Eight particles with a nuclear force without exchange: the lowest level of each permutation symmetry

Eight particles of equal mass move in the three-dimensional continuum at zero total momentum, with H = Σpᵢ²/2m + Σv(rᵢⱼ) over 28 pairs and v(r) = −140 exp(−1.45r). Units are MeV and fm, with ħ²/m = 41.47. Functions of their positions are sorted by Young diagrams, from the symmetric [8] to the antisymmetric [1,1,1,1,1,1,1,1]. Bound the bottom E of the spectrum for each diagram with at most four columns (as spin and isospin require of nucleons) and at most four rows. Which orderings follow?

Bounds are rounded outwards (lower ones down, upper ones up). Gaps come from the printed numbers.

Pairs. At zero total momentum H is the sum over pairs of ap² + v with a = 82.94/8 (Hall–Post), so an even pair is above that operator's lowest even level, and an odd pair above its lowest odd one (0 if there is none). These are at least −20.67 and 0. On average, even pairs outnumber odd ones by the diagram's content, Σ(column − row).
Stars. H is also half the sum, over each choice of a central particle, of the others moving independently around it in ap² + v with a = 41.47/7 (Lévy-Leblond). They must fill its levels as if each column of the diagram were one kind of fermion. Let Fₙ be the sum of the lowest n states; labels such as 1p count the levels within a partial wave. A column of length n then contributes [(8 − n)Fₙ + nFₙ₋₁]/2. The lowest states are at or above −33.23 (1s) and −6.77 (1p ×3).
diagram | content | even, odd pairs | pairs: E ≥
[4,4] | 8 | 18, 10 | −372.1
[4,3,1] | 4 | 16, 12 | −330.8
[4,2,2] | 2 | 15, 13 | −310.1
[4,2,1,1] | 0 | 14, 14 | −289.4
[3,3,2] | 0 | 14, 14 | −289.4
[3,3,1,1] | −2 | 13, 15 | −268.8
[3,2,2,1] | −4 | 12, 16 | −248.1
[2,2,2,2] | −8 | 10, 18 | −206.7
Stars beat pairs for none of these; for [2,2,2,2] they give 4 F₄ + 4 F₃ ≥ −401.3.

Upper bounds come from one determinant for each column, a product that has exactly that symmetry because the columns fill nested sets of oscillator orbitals, the lowest being exp(−r²/2s), filled in the order x, y, z, xx, xy, xz, yy, …. With Q quanta, their internal kinetic energy is 41.47(Q + 10.5)/2s, and their potential energy is a sum of Talmi integrals Iₖ, the means of v in the densities r²ᵏ exp(−r²/2s). The gap to the best lower bound is relative to the size of the lower bound.
diagram | Q | ⟨V⟩ | s | E ≤ | gap
[4,4] | 4 | (33/2)I₀ + 7I₁ + (9/2)I₂ | 0.619 | −159.8 | 57%
[4,3,1] | 4 | (59/4)I₀ + (21/2)I₁ + (11/4)I₂ | 0.622 | −147.8 | 55%
[4,2,2] | 4 | 14I₀ + 12I₁ + 2I₂ | 0.623 | −142.6 | 54%
[4,2,1,1] | 4 | (53/4)I₀ + (27/2)I₁ + (5/4)I₂ | 0.624 | −137.5 | 52%
[3,3,2] | 5 | 12I₀ + 12I₁ + 4I₂ | 0.758 | −75.4 | 74%
[3,3,1,1] | 5 | (45/4)I₀ + (27/2)I₁ + (13/4)I₂ | 0.761 | −70.3 | 74%
[3,2,2,1] | 5 | (21/2)I₀ + 15I₁ + (5/2)I₂ | 0.764 | −65.3 | 74%
[2,2,2,2] | 6 | (31/4)I₀ + (33/2)I₁ + (15/4)I₂ | 1.02 | −3.6 | 98%

What follows. The bounds order 0 of the 28 pairs of diagrams.